The ground-state spin of Fe₆ as a sulfide-bridged prismane

All 6 sites are Fe²⁺ (s = 2). H = Σ J Sᵢ·Sⱼ over 12 bonds (model values, cm⁻¹):
J = 150 on 1–3, 1–5, 2–4, 2–6, 3–5, 4–6
J = 100 on 1–2, 1–6, 2–3, 3–4, 4–5, 5–6
Without diagonalizing, which total spin from 0 to 12 has the least energy E(S)? M is the total Sᶻ.

Bounds are rounded outwards (lower ones down, upper ones up). Differences and the percentage come from the printed bounds.

Lieb–Mattis fails on the loop 1–2–3–1, with its 3 antiferromagnetic bonds. A best collinear state turns 2, 5 down and frustrates 1–3, 1–6, 3–4, 4–6, for an energy −6000 + 2×2000 = −2000 and |M| = 4. Others tie with it at |M| = 0.

S(A) sums the spins on the sites A, and a ⊗ b → c gives the sizes of two spins and of their sum. In a coupled state Sᵢ acts as gᵢS(A) (projection theorem), with g = 1 at first. Joining A to B adds the energy K times the product S(A)·S(B), where K = Σ J gᵢgⱼ over the bonds between them:
  Align S(1,4) to 4: g = 1/2.
  Align S(2,5) to 4: g = 1/2.
  Align S(3,6) to 4: g = 1/2.
  S(1,4) with S(3,6), 4 ⊗ 4 → 4: product (20 − 20 − 20)/2 = −10, K = 2×150×(1/2)×(1/2) + 2×100×(1/2)×(1/2) = 125, energy −1250; g scales by 1/2 and 1/2.
  S(1,3,4,6) with S(2,5), 4 ⊗ 4 → 0: product (0 − 20 − 20)/2 = −20, K = 4×100×(1/4)×(1/2) + 4×150×(1/4)×(1/2) = 125, energy −2500.
So min E ≤ −1250 − 2500 = −3750, with S = 0. A matrix-product state certifies E(0) ≤ −3767.6. Any sector with a lower bound above that is out.

Split H − 500M into solvable pieces, whose minima add up to a lower bound. M′ is a piece's own M:
  25 S(1,2,3)² − 100M′ is least at spin 1: 25×2 − 100×1 = −50; likewise S(1,2,6)², S(1,5,6)², S(2,3,4)², S(3,4,5)² and S(4,5,6)²
  50 S(1,3,5)² − 200M′ is least at spin 1: 50×2 − 200×1 = −100; likewise S(2,4,6)²
Bonds in several pieces get their full J: 2×50 = 100 on 1–2; 100 + 50 = 150 on 1–3 (and bonds equivalent by symmetry). The pieces' fields total 200 + 3×100 = 500 on every site. Subtract the squares' s(s+1) terms, 4500. The sum is −6×50 − 2×100 − 4500 = −5000, so at M = S, E(S) ≥ −5000 + 500S. That reaches −3767.6 at S ≈ 2.46, and excludes S ≥ 3.

A moment bound minimizes ⟨H⟩ requiring only ⟨O†O⟩ ≥ 0 for spin polynomials O of a given degree (at degree 3, scalars and vectors on connected sites), and that S² acts as S(S+1) in the moments used. Optimality adds two facts about a sector's lowest state: ⟨[H, Sᵢ·Sⱼ×Sₖ]⟩ = 0, and ⟨[O, [H, O]]⟩ ≥ 0 for O = Σ c Sᵢ·Sⱼ. Certified bounds on E(S) (costs are for S = 0), with a dash where one wasn't run:
S | multiplets | degree 1 (3 moments, <0.1 s) ≥ | degree 2 (20, <0.1 s) ≥ | + optimality (20, <0.1 s) ≥ | + degree 3 (91, 2 s) ≥ | trial ≤
0 | 65 | −4500.1 | −3777.7 | −3777.5 | −3767.8 | −3767.6
1 | 180 | −4375.1 | −3652.3 | −3652.2 | −3642.9 | −3642.7
2 | 260 | −4125.1 | −3401.6 | – | – | –
The spins not listed are already excluded.

Degree 1 removes none; degree 2 removes S = 1 and 2. E(0) is enclosed to 0.2 cm⁻¹ (0.0053% of 3767.6). So the ground state has S = 0. The lowest level of another spin lies between −3642.9 + 3767.6 = 124.7 and −3642.7 + 3767.8 = 125.1 cm⁻¹ higher.

Uncertified, symmetrized ⟨Sᵢ·Sⱼ⟩ at S = 0 in the last relaxation (trial state in brackets), for one bond of each symmetry class: −2.37 (−2.37) on 1–2, −2.61 (−2.61) on 1–3.